Ising chain, with J₁, J₂, K, L and h

An infinite chain has spins σ = ±1. The energy is the sum over i of w = J₁σᵢ₋₁σᵢ + J₂σᵢ₋₂σᵢ + Kσᵢ₋₃σᵢ₋₁σᵢ + Lσᵢ₋₄σᵢ₋₃σᵢ₋₁σᵢ − hσᵢ. Bound the least energy per site, E₀, over all sequences, for (J₁, J₂, K, L, h) = (6, 2, 2, 3, 9), (3, 9, 4, −2, 27) and (6, 1, −4, 2, 6).

A sequence is a walk v → v′ on 16 states, the last four symbols, and w(x) is the cost of appending x. For any function u, u(v′) − u(v) telescopes, so E₀ ≥ min [w + u(v′) − u(v)] over all steps. Any cycle's mean cost is an upper bound, and the best u reaches the minimum mean cycle.

For (6, 2, 2, 3, 9), no step is cheaper than appending + to ++−−, so E₀ ≥ −6 − 2 − 2 − 3 − 9 = −22. Let fₖ(v) = min [w + fₖ₋₁(v′)], with f₀ = 0, be the least cost of k steps from v.

v | w(+) | w(−) | f₁ | f₂ | f₃ | f₄ | f₅ | f₆ | f₇ | f₈
++++ | 4 | −4 | −4 | −22 | −22 | −30 | −36 | −44 | −52 | −58
+++− | −18 | 18 | −18 | −18 | −26 | −32 | −40 | −48 | −54 | −62
++−+ | 0 | 0 | 0 | −8 | −14 | −22 | −30 | −36 | −44 | −44
++−− | −22 | 22 | −22 | −32 | −32 | −44 | −48 | −56 | −58 | −66
+−++ | −6 | 6 | −6 | −8 | −22 | −30 | −30 | −38 | −44 | −52
+−+− | −8 | 8 | −8 | −14 | −20 | −22 | −36 | −44 | −44 | −52
+−−+ | −10 | 10 | −10 | −10 | −22 | −26 | −34 | −36 | −44 | −52
+−−− | −12 | 12 | −12 | −16 | −22 | −28 | −34 | −40 | −50 | −58
−+++ | −2 | 2 | −2 | −16 | −24 | −24 | −32 | −38 | −46 | −54
−++− | −12 | 12 | −12 | −12 | −20 | −26 | −34 | −42 | −48 | −56
−+−+ | −6 | 6 | −6 | −12 | −14 | −28 | −36 | −36 | −44 | −50
−+−− | −16 | 16 | −16 | −26 | −26 | −38 | −42 | −50 | −52 | −60
−−++ | 0 | 0 | 0 | −12 | −16 | −24 | −26 | −34 | −42 | −48
−−+− | −14 | 14 | −14 | −20 | −26 | −28 | −42 | −50 | −50 | −58
−−−+ | −4 | 4 | −4 | −10 | −16 | −22 | −28 | −38 | −46 | −46
−−−− | −18 | 18 | −18 | −22 | −28 | −34 | −40 | −46 | −56 | −64

Cutting the walk into free pieces of k steps gives E₀ ≥ min fₖ/k = −22, −16, −32/3, −11, −48/5, −28/3, −58/7, −33/4. Karp's algorithm finds the cycle (++++−+−), which gives E₀ ≤ −44/7, leaving gaps of 65%, 40%, 18%, 19%, 14%, 13%, 8.2%, 8.1%. Gaps are relative to the full range of the energy per site, from the minimum to the maximum mean cycle, 170/7. Take u = min [fₖ + (44/7)k] over k = 0 to 8. Then no excess Δ = w + u(v′) − u(v) + 44/7 is negative:

v | u | Δ(+) | Δ(−)
++++ | −66/7 | 72/7 | 0
+++− | −82/7 | 0 | 116/7
++−+ | 0 | 10/7 | 0
++−− | −136/7 | 0 | 40
+−++ | −34/7 | 0 | 80/7
+−+− | −44/7 | 0 | 50/7
+−−+ | −26/7 | 0 | 54/7
+−−− | −54/7 | 0 | 86/7
−+++ | −36/7 | 0 | 12/7
−++− | −40/7 | 0 | 32/7
−+−+ | −32/7 | 0 | 74/7
−+−− | −94/7 | 0 | 28
−−++ | 0 | 8/7 | 4/7
−−+− | −86/7 | 0 | 134/7
−−−+ | −2 | 30/7 | 0
−−−− | −96/7 | 0 | 170/7

Δ vanishes along +−+− → −+−+ → +−++ → −+++ → ++++ → +++− → ++−+ → +−+−, which repeats (++++−+−), so E₀ = (3J₂ − J₁ − K − 5L − 3h)/7 = −44/7. No other cycle ties. A cheapest fault, …(++++−+−) ++++−++++−+− (++++−+−)…, pays 10/7 on ++−+ → +−++. Now vary K alone. As E₀ is concave, certificates at the crossings and limits (not shown) prove the whole table.

a ground state | E₀ | range
(++−−−+−) | (7K − 2)/7 | K ≤ −71/7
(++−−+−) | (2K − 11)/3 | −71/7 ≤ K ≤ −49/17
(++++−+−) | (−42 − K)/7 | −49/17 ≤ K ≤ 7/2
(+++−+−) | (−16 − K)/3 | 7/2 ≤ K ≤ 26/7
(+++−+−−) | (−20 − 7K)/7 | K ≥ 26/7

For (3, 9, 4, −2, 27), no step is cheaper than appending + to −+−−, so E₀ ≥ −3 − 9 − 4 − 2 − 27 = −45.

v | w(+) | w(−) | f₁ | f₂ | f₃ | f₄
++++ | −13 | 13 | −13 | −26 | −41 | −58
+++− | −23 | 23 | −23 | −54 | −71 | −80
++−+ | −31 | 31 | −31 | −48 | −57 | −72
++−− | −41 | 41 | −41 | −76 | −97 | −106
+−++ | −17 | 17 | −17 | −26 | −41 | −62
+−+− | −19 | 19 | −19 | −46 | −63 | −82
+−−+ | −35 | 35 | −35 | −56 | −65 | −78
+−−− | −37 | 37 | −37 | −76 | −97 | −106
−+++ | −9 | 9 | −9 | −22 | −45 | −62
−++− | −27 | 27 | −27 | −58 | −75 | −84
−+−+ | −27 | 27 | −27 | −44 | −53 | −68
−+−− | −45 | 45 | −45 | −80 | −101 | −110
−−++ | −21 | 21 | −21 | −30 | −43 | −66
−−+− | −15 | 15 | −15 | −42 | −65 | −86
−−−+ | −39 | 39 | −39 | −60 | −69 | −82
−−−− | −33 | 33 | −33 | −72 | −93 | −102

So E₀ ≥ min fₖ/k = −45, −40, −101/3, −55/2. Karp's algorithm finds the cycle (+++−), which gives E₀ ≤ −31/2, leaving gaps of 61%, 51%, 37%, 25%. Gaps are relative to the full range, 97/2. Take u = min [fₖ + (31/2)k] over k = 0 to 4. Then no excess Δ = w + u(v′) − u(v) + 31/2 is negative:

v | u | Δ(+) | Δ(−)
++++ | 0 | 5/2 | 4
+++− | −49/2 | 0 | 25/2
++−+ | −17 | 0 | 87/2
++−− | −101/2 | 0 | 113/2
+−++ | −3/2 | 0 | 11/2
+−+− | −20 | 7/2 | 0
+−−+ | −25 | 0 | 103/2
+−−− | −101/2 | 0 | 113/2
−+++ | 0 | 13/2 | 0
−++− | −57/2 | 0 | 41/2
−+−+ | −13 | 0 | 71/2
−+−− | −109/2 | 0 | 129/2
−−++ | −11/2 | 0 | 27/2
−−+− | −24 | 23/2 | 0
−−−+ | −29 | 0 | 119/2
−−−− | −93/2 | 0 | 97/2

Δ vanishes along +++− → ++−+ → +−++ → −+++ → +++−, which repeats (+++−), so E₀ = (−K − h)/2 = −31/2. No other cycle ties. A cheapest fault, …(+++−) ++−+++− (+++−)…, pays 11/2 on +−++ → −++−. Now vary J₂ alone.

a ground state | E₀ | range
(+) | J₂ − 22 | J₂ ≤ 13/2
(+++−) | −31/2 | 13/2 ≤ J₂ ≤ 79/6
(+++−−) | (−38 − 3J₂)/5 | 79/6 ≤ J₂ ≤ 24
(++−−) | 2 − J₂ | J₂ ≥ 24

For (6, 1, −4, 2, 6), no step is cheaper than appending + to −−−−, so E₀ ≥ −6 − 1 − 4 − 2 − 6 = −19.

v | w(+) | w(−) | f₁ | f₂ | f₃ | f₄ | f₅ | f₆
++++ | −1 | 1 | −1 | −8 | −11 | −18 | −25 | −28
+++− | −9 | 9 | −9 | −12 | −19 | −26 | −29 | −34
++−+ | −3 | 3 | −3 | −10 | −17 | −20 | −25 | −30
++−− | −11 | 11 | −11 | −12 | −29 | −36 | −39 | −44
+−++ | 3 | −3 | −3 | −8 | −11 | −18 | −27 | −34
+−+− | −13 | 13 | −13 | −20 | −23 | −28 | −31 | −38
+−−+ | 1 | −1 | −1 | −18 | −25 | −28 | −33 | −36
+−−− | −15 | 15 | −15 | −20 | −37 | −44 | −47 | −52
−+++ | −5 | 5 | −5 | −6 | −13 | −16 | −23 | −30
−++− | −5 | 5 | −5 | −8 | −15 | −24 | −31 | −34
−+−+ | −7 | 7 | −7 | −10 | −15 | −18 | −25 | −34
−+−− | −7 | 7 | −7 | −8 | −25 | −32 | −37 | −40
−−++ | 7 | −7 | −7 | −12 | −15 | −22 | −31 | −38
−−+− | −17 | 17 | −17 | −24 | −27 | −32 | −35 | −42
−−−+ | 5 | −5 | −5 | −22 | −29 | −32 | −37 | −40
−−−− | −19 | 19 | −19 | −24 | −41 | −48 | −51 | −56

So E₀ ≥ min fₖ/k = −19, −12, −41/3, −12, −51/5, −28/3. Karp's algorithm finds the cycle (++−−+−), which gives E₀ ≤ −17/3, leaving gaps of 54%, 26%, 32%, 26%, 18%, 15%. Gaps are relative to the full range, 74/3. Take u = min [fₖ + (17/3)k] over k = 0 to 6. Then no excess Δ = w + u(v′) − u(v) + 17/3 is negative:

v | u | Δ(+) | Δ(−)
++++ | 0 | 14/3 | 10/3
+++− | −10/3 | 0 | 14/3
++−+ | 0 | 8/3 | 0
++−− | −40/3 | 0 | 26/3
+−++ | 0 | 26/3 | 0
+−+− | −26/3 | 0 | 18
+−−+ | −8 | 32/3 | 0
+−−− | −64/3 | 0 | 50/3
−+++ | 0 | 2/3 | 22/3
−++− | −8/3 | 10/3 | 0
−+−+ | −4/3 | 0 | 16/3
−+−− | −28/3 | 0 | 2/3
−−++ | −4 | 50/3 | 0
−−+− | −38/3 | 0 | 26
−−−+ | −12 | 56/3 | 0
−−−− | −76/3 | 0 | 74/3

Δ vanishes along −−+− → −+−+ → +−++ → −++− → ++−− → +−−+ → −−+−, which repeats (++−−+−), so E₀ = (2K − J₁ − J₂ − L)/3 = −17/3. No other cycle ties. A cheapest fault, …(++−−+−) ++−+−++−−+− (++−−+−)…, pays 10/3 on −++− → ++−+. Now vary K alone.

a ground state | E₀ | range
(++−−−+−) | (7K − 3)/7 | K ≤ −54/7
(++−−+−) | (2K − 9)/3 | −54/7 ≤ K ≤ −18/7
(++−+−) | (K − 21)/5 | −18/7 ≤ K ≤ −2/3
(++++−+−) | (−31 − K)/7 | −2/3 ≤ K ≤ 1/2
(+++−+−) | (−13 − K)/3 | 1/2 ≤ K ≤ 23/7
(+++−+−−) | (−15 − 7K)/7 | K ≥ 23/7